Two-dimensional NO¹⁴⁺ at a bond length of 0.2: a moment bootstrap for the energy, and which identities to add

An electron moves in the xz plane around two fixed nuclei on the z axis: A, of charge 8, at z = −0.1, and B, of charge 7, at z = 0.1. Its distances are a from A and b from B. E is the ground-state energy. In atomic units, without the constant Coulomb energy between A and B,
  H = −∇²/2 + V, with V = −8/a − 7/b.
A large variational calculation gives E ≈ −170.392 (computed), and the continuum starts at 0. The task is to prove a lower bound without a basis set.

The configurations are |a − b| ≤ 0.2 ≤ a + b. Let c = (a² + b² − 0.04)/(2ab), the cosine of the angle between the directions to A and B. The lowest state is unique and has no nodes, so it is a function of a and b. With Δ = ∇²,
  |∇a|² = 1, |∇b|² = 1, ∇a·∇b = c, Δa = 1/a, Δb = 1/b.

Let ψ be the lowest state, ⟨X⟩ the mean of X with weight |ψ|², and g = ∇ ln ψ. For any function f, ⟨f(H − E)⟩ = 0, which after integrating by parts reads
  ⟨f|g|²/2 + f(V − E) − Δf/4⟩ = 0.
For any vector field Y, integrating by parts gives
  ⟨Y·g + div Y/2⟩ = 0,
where div(h∇v) = ∇h·∇v + hΔv. Here Y and ∇f must stay bounded near the charges, have no jumps, and grow at most like a power, so that no boundary term is left. The bootstrap keeps a few of these identities, forgets that they come from a wave function, and allows any probability distribution of the configuration and of g that satisfies them. The bound is the lowest energy of any allowed distribution. An identity that this distribution already satisfies can't improve it alone. One that it violates may not either, if other distributions tie with it. To prove a bound, add the identities with multipliers, so that f and Y become sums. Completing the square in g gives
  ⟨f(V − E) − Δf/4 + div Y/2 − |Y|²/(2f)⟩ ≤ 0, provided that f ≥ 0.
So if the function in these brackets is nowhere negative with E₀ in place of E, then (E − E₀)⟨f⟩ ≥ 0, and E ≥ E₀. “Proved” means that this was verified rigorously for all configurations by Bernstein subdivision. Proved bounds are rounded down, and the gaps and their percentages come from the bounds and E as printed. Limits are for ε → 0⁺, and a vanishing probability can still add to a mean that is large there. The distributions are rounded, so they meet even the kept identities only to within about 3% of their terms.

Each round scans a list of 30 simple identities for single additions, taking each f with its matching Y. It also looks for groups, by adding all the identities up to some degree and, if they gain, dropping the least useful in turn. It sets aside additions that gain too little, are numerically doubtful, or would bring more than 6 new identities or 17 in all. Of the rest it keeps the one with the largest estimate of ln(old gap/new gap)/(n + 1), even if another has a better bound. Here n is the number of identities added, and the gap is to the computed E. Any other additions shown are picked afterwards, and only if their bounds are worse and don't nearly tie. The tests on the distributions also come afterwards, and play no part in the choice.

Start with (1), (2) and (3):
  (1) f = 1: ⟨|g|²⟩/2 − 8⟨1/a⟩ − 7⟨1/b⟩ − E = 0.
  (2) Y = ∇a: ⟨∇a·g⟩ + ⟨1/a⟩/2 = 0.
  (3) Y = ∇b: ⟨∇b·g⟩ + ⟨1/b⟩/2 = 0.
With f = 1 and Y = 16∇a + 14∇b, E ≥ −450 is proved, which leaves a gap of 280 to the computed E.
The allowed distribution with the lowest energy is about this one (computed), which no wave function has:
  probability 1 at a = 0.05, b = 0.25 (on the axis, on the side of A), with g = −16∇a − 14∇b
  probability 56ε at a = 0.2 + ε, b = ε (at B), with g = −16∇a − 14∇b
  probability 40ε at a = ε, b = 0.2 + ε (at A), with g = −16∇a − 14∇b

Round 1. Some of the candidate identities, tested on this distribution with E = −450:
  (4) f = a²: ⟨a²|g|²⟩/2 − 1 − 7⟨a²/b⟩ − 8⟨a⟩ − E⟨a²⟩ = 0.
    Here the left side is 1.1 − 1.0 − 15.8 − 0.4 + 1.1 ≈ −15.0.
  (5) Y = a²∇b: ⟨a²∇b·g⟩ + ⟨a²/b⟩/2 + ⟨ac⟩ = 0.
    Here the left side is −0.08 + 1.13 + 0.05 ≈ 1.10.
  (6) Y = a²∇a: ⟨a²∇a·g⟩ + 3⟨a⟩/2 = 0.
    Here the left side is −0.0750 + 0.0750 ≈ 0.0000.
  (7) f = b: ⟨b|g|²⟩/2 − ⟨1/b⟩/4 − 7 − 8⟨b/a⟩ − E⟨b⟩ = 0.
    Here the left side is 113 − 15 − 7 − 104 + 113 ≈ 100.
  (8) Y = b∇a: ⟨b∇a·g⟩ + ⟨b/a⟩/2 + ⟨c⟩/2 = 0.
    Here the left side is −7.50 + 6.50 + 0.50 ≈ −0.50.
  (9) Y = b∇b: ⟨b∇b·g⟩ + 1 = 0.
    Here the left side is −7.50 + 1.00 ≈ −6.50.
  (10) f = b²: ⟨b²|g|²⟩/2 − 1 − 8⟨b²/a⟩ − 7⟨b⟩ − E⟨b²⟩ = 0.
    Here the left side is 28.1 − 1.0 − 22.8 − 1.8 + 28.1 ≈ 30.6.
  (11) Y = b²∇a: ⟨b²∇a·g⟩ + ⟨b²/a⟩/2 + ⟨bc⟩ = 0.
    Here the left side is −1.88 + 1.43 + 0.25 ≈ −0.20.
  (12) Y = b²∇b: ⟨b²∇b·g⟩ + 3⟨b⟩/2 = 0.
    Here the left side is −1.88 + 0.38 ≈ −1.50.
Adding identities to those kept so far would give (computed):
  (4), (5) and (6): E ≥ −190
  (7), (8) and (9): E ≥ −195
  (10), (11) and (12): E ≥ −207
Keep (4), (5) and (6). Leaving one of them out would give, for example (computed):
  (4) and (5) alone: E ≥ −208
  (4) and (6) alone: no gain (meaning under about 1% of what is left to gain)
With f = 1 + 21.1a² and Y = (16.8 − 240a²)∇a + (1 + 650a²)∇b, E ≥ −190.8 is proved, which leaves a gap of 20.
The allowed distribution with the lowest energy is about this one (computed), which no wave function has:
  probability 0.57 at a = 0.037, b = 0.237 (on the axis, on the side of A), with g = −16∇a − 1.8∇b
  probability 0.25 at a = 0.1845, b = 0.0155 (between A and B, on the side of B), with g = −5.02∇a − 13.5∇b
  probability 0.18 at a = 0.0425, b = 0.1575 (between A and B, on the side of A), with g = −15.8∇a − 2.1∇b
  probability 0.0084ε² at a = 1/ε + 0.2, b = 1/ε (far away, on the axis, on the side of B), with g = 11.4∇a − 30.8∇b

Round 2. Some of the candidate identities, tested on this distribution with E = −190.8:
  (11) as above.
    Here the left side is −0.794 + 0.485 + 0.103 ≈ −0.206.
  (7) as above.
    Here the left side is 24.2 − 4.9 − 7.0 − 34.7 + 31.9 ≈ 9.5.
  (13) f = a: ⟨a|g|²⟩/2 − ⟨1/a⟩/4 − 8 − 7⟨a/b⟩ − E⟨a⟩ = 0.
    Here the left side is 5.7 − 5.2 − 8.0 − 21.8 + 14.3 ≈ −15.0.
  (14) Y = a∇a: ⟨a∇a·g⟩ + 1 = 0.
    Here the left side is −0.09 + 1.00 ≈ 0.91.
  (15) Y = a∇b: ⟨a∇b·g⟩ + ⟨a/b⟩/2 + ⟨c⟩/2 = 0.
    Here the left side is −0.66 + 1.56 + 0.07 ≈ 0.97.
  (8) as above.
    Here the left side is −2.76 + 2.17 + 0.07 ≈ −0.52.
Adding identities to those kept so far would give (computed):
  (11): E ≥ −188.9
  (7) and (13): E ≥ −179.6
  (13), (14) and (15): E ≥ −180.1
  (14): E ≥ −183.6
  (8): E ≥ −187.6
Keep (7) and (13). Leaving one of them out would give, for example (computed):
  (7) alone: E ≥ −185.6
  (13) alone: E ≥ −182.4
With f = 1 − 1.7a + 0.5b + 25a² and Y = (16.75 − 150a²)∇a + (1.14 + 560a²)∇b, E ≥ −179.9 is proved, which leaves a gap of 9.5.
The allowed distribution with the lowest energy is about this one (computed), which no wave function has:
  probability 0.808 at a = 0.0533, b = 0.1948 (on the side of A), with g = −15.1∇a − 2.5∇b
  probability 0.16 at a = 0.23, b = 0.11 (on the side of B), with g = −4.4∇a − 15.5∇b
  probability 0.027 at a = 0.195, b = 0.005 (between A and B, on the side of B), with g = −6.81∇a − 13.8∇b
  probability 0.005 at a = 0.03, b = 0.23 (on the axis, on the side of A), with g = −15.3∇a − 1.5∇b
  probability 12ε at a = ε, b = 0.2 + ε (at A), with g = −15.2∇a − ∇b

Round 3. Some of the candidate identities, tested on this distribution with E = −179.9:
  (8) as above.
    Here the left side is −2.62 + 2.73 + 0.04 ≈ 0.15.
  (14) as above.
    Here the left side is −1.06 + 1.00 ≈ −0.06.
  (9) as above.
    Here the left side is −0.82 + 1.00 ≈ 0.18.
Adding identities to those kept so far would give (computed):
  (8): E ≥ −177.5
  (14): E ≥ −178.0
  (9): no gain
Keep (8). With f = 1 − 1.8a + 2.97b + 32.8a² and Y = (14.63 + 50b − 60a²)∇a + (3.05 + 660a²)∇b, E ≥ −177.7 is proved, which leaves a gap of 7.3.
The allowed distribution with the lowest energy is about this one (computed), which no wave function has:
  probability 0.377 at a = 0.05, b = 0.15 (between A and B, on the side of A), with g = −15.3∇a − 3.3∇b
  probability 0.23 at a = 0.0136, b = 0.2136 (on the axis, on the side of A), with g = −15.7∇a − 2∇b
  probability 0.2 at a = 0.2045, b = 0.033 (on the side of B), with g = −6.55∇a − 14.6∇b
  probability 0.16 at a = 0.123, b = 0.323 (on the axis, on the side of A), with g = −13.4∇a − 5.83∇b
  probability 0.033 at a = 0.185, b = 0.015 (between A and B, on the side of B), with g = −7.27∇a − 14∇b

Round 4. Some of the candidate identities, tested on this distribution with E = −177.7:
  (11) as above.
    Here the left side is −0.611 + 0.539 + 0.045 ≈ −0.027.
  (9) as above.
    Here the left side is −1.29 + 1.00 ≈ −0.29.
  (16) f = ab: ⟨ab|g|²⟩/2 − ⟨a/b⟩/4 − ⟨b/a⟩/4 − 7⟨a⟩ − 8⟨b⟩ − ⟨c⟩/2 − E⟨ab⟩ = 0.
    Here the left side is 1.69 − 0.46 − 1.30 − 0.62 − 1.32 − 0.01 + 2.01 ≈ −0.01.
  (17) Y = ab∇a: ⟨ab∇a·g⟩ + ⟨b⟩ + ⟨ac⟩/2 = 0.
    Here the left side is −0.180 + 0.164 + 0.003 ≈ −0.013.
  (18) Y = ab∇b: ⟨ab∇b·g⟩ + ⟨a⟩ + ⟨bc⟩/2 = 0.
    Here the left side is −0.122 + 0.089 + 0.023 ≈ −0.010.
  (14) as above.
    Here the left side is −1.02 + 1.00 ≈ −0.02.
Adding identities to those kept so far would give (computed):
  (11): no gain
  (9): E ≥ −177.2
  (17): no gain
  (16), (17) and (18): E ≥ −175.3
  (14): E ≥ −176.9
Keep (16), (17) and (18). Leaving one of them out would give, for example (computed):
  (16) and (17) alone: E ≥ −175.6
  (16) and (18) alone: E ≥ −177.2
With f = 1 − 1.6a + 9.1b + 33.24a² − 32ab and Y = (11.12 + 150b + 24a² − 500ab)∇a + (7.8 + 560a² − 100ab)∇b, E ≥ −175.4 is proved, which leaves a gap of 5.0.
The allowed distribution with the lowest energy is about this one (computed), which no wave function has:
  probability 0.412 at a = 0.06, b = 0.14 (between A and B, on the side of A), with g = −13.8∇a − 4.42∇b
  probability 0.38 at a = 0.0565, b = 0.2565 (on the axis, on the side of A), with g = −14.7∇a − 2.8∇b
  probability 0.16 at a = 0.2105, b = 0.0316 (on the side of B), with g = −6.15∇a − 14.5∇b
  probability 0.041 at a = 0.182, b = 0.018 (between A and B, on the side of B), with g = −6.94∇a − 13.9∇b
  probability 0.007 at a = 0.5, b = 0.5 (in the midplane), with g = 6.5∇a − 24.3∇b
  probability 10ε at a = ε, b = 0.2 + ε (at A), with g = −14.6∇a − 2.8∇b

Round 5. Some of the candidate identities, tested on this distribution with E = −175.4:
  (12) as above.
    Here the left side is −0.397 + 0.247 ≈ −0.150.
  (14) as above.
    Here the left side is −1.01 + 1.00 ≈ −0.01.
  (15) as above.
    Here the left side is −0.831 + 0.874 − 0.001 ≈ 0.042.
  (10) as above.
    Here the left side is 4.51 − 1.00 − 7.85 − 1.15 + 6.14 ≈ 0.65.
  (11) as above.
    Here the left side is −0.543 + 0.491 + 0.044 ≈ −0.008.
Adding identities to those kept so far would give (computed):
  (12): E ≥ −175.1
  (10), (11), (12), (14) and (15): E ≥ −173.7
  (14): E ≥ −175.1
Keep (10), (11), (12), (14) and (15). Leaving one of them out would give, for example (computed):
  (10), (11), (14) and (15) alone: E ≥ −174.2
  (10), (12), (14) and (15) alone: E ≥ −174.2
With f = 1 − 2.4a + 2.85b + 12.01a² − 21ab + 10b² and Y = (10.44 − 50a + 55b + 105.2a² − 270ab + 170b²)∇a + (5.091 + 20a + 106a² − 150ab + 20b²)∇b, E ≥ −173.9 is proved, which leaves a gap of 3.5.

With 17 identities, the gap is 1.3% of the first one, and 2.1% of the binding energy.